A Delsarte–Yudin test of an extended cyclic code of length 27 and dimension 4 over GF(3) as a ground state of 1/(r² + 1)² on S⁵³

N = 81 classical particles lie on the unit sphere in ℝ⁵⁴, and r is the chord between two. The energy E sums 1/(r² + 1)² over all 3240 pairs, and E₀ is its minimum. The candidate is the sequences of length 26 over GF(3) that obey the linear recurrence with characteristic polynomial z⁴ + z³ + 2z² + 2, each followed by its sum, with each symbol replaced by a vertex of an equilateral triangle centred at 0 and the whole vector normalized.

Bounds are rounded outwards (lower ones down, upper ones up). Unlike other decimals, differences from a bound (also as percentages) use its printed value.

Words that differ in w places have the inner product 1 − (1/18)w. The code is linear, and listing it gives each word's partners as 78 at w = 18, 2 at w = 27.

With t = x·y = 1 − r²/2, a pair has f(t) = 1/(3 − 2t)². The zonal polynomials of S⁵³ are P₁ = t, P₂ = (54t² − 1)/53, P₃ = (56t³ − 3t)/53, … Decimals are calculated from unrounded values, and then rounded.
t | partners n | f | P₂ | P₃
−1/2 | 2 | 1/16 | 25/106 | −11/106
0 | 78 | 1/9 | −1/53 | 0
So E/N = ½ Σ n f = 211/48. The candidate's structure factors S_k = 1 + Σ n P_k are S₁ = 0, S₂ = 0, S₃ = 42/53, so it's a 2-design. Any configuration's S_k are sums of squares, and for h = Σ c_k P_k,
2E/N = 81c₀ − h(1) + Σ n (f − h) + Σ_(k≥1) c_k S_k.
A bound needs h ≤ f and c₁, c₂, … ≥ 0.

Interpolating f at its own −1/2, −1/2, 0, 0 gives Newton coefficients 1/16, 1/16, 5/72, 7/108, and h = 1325/11664 + (131/864) P₁ + (1537/11664) P₂ + (53/864) P₃. It proves E₀/N ≥ 4.37152, and misses the candidate by (c₃S₃)/2 ≈ 0.0243.

In an ideal 2-design, the 80 partners would have Σt = −1, Σt² = 1/2. Radau quadrature puts them at −1 and the root of 158t + 1, that is at −1, −0.0063, with weights 0.5, 79.5. Let h touch f nearby. The divided differences of f at −1, 0, 0 are
order 0: 1/25, 1/9, 1/9
order 1: 16/225, 4/27
order 2: 52/675
Newton's products expand as
t + 1 = 1 + P₁
(t + 1)t = 1/54 + P₁ + (53/54) P₂
So h = 2051/18225 + (4/27) P₁ + (1378/18225) P₂. The slack f − h = (4/675)(t + 1)t²(27 − 13t)/(3/2 − t)² is nonnegative on [−1, 1). Hence E₀/N ≥ (81c₀ − h(1))/2 = (81 × 2051/18225 − 227/675)/2, and
4.38962 ≤ E₀/N ≤ 4.39584.

These bounds differ by 0.00622, which is 3.8% of the 0.163 saved over random positions. Of the slack, all comes from t = −1/2.

Lower degrees give 4.371 (degree 1, contacts at −0.013).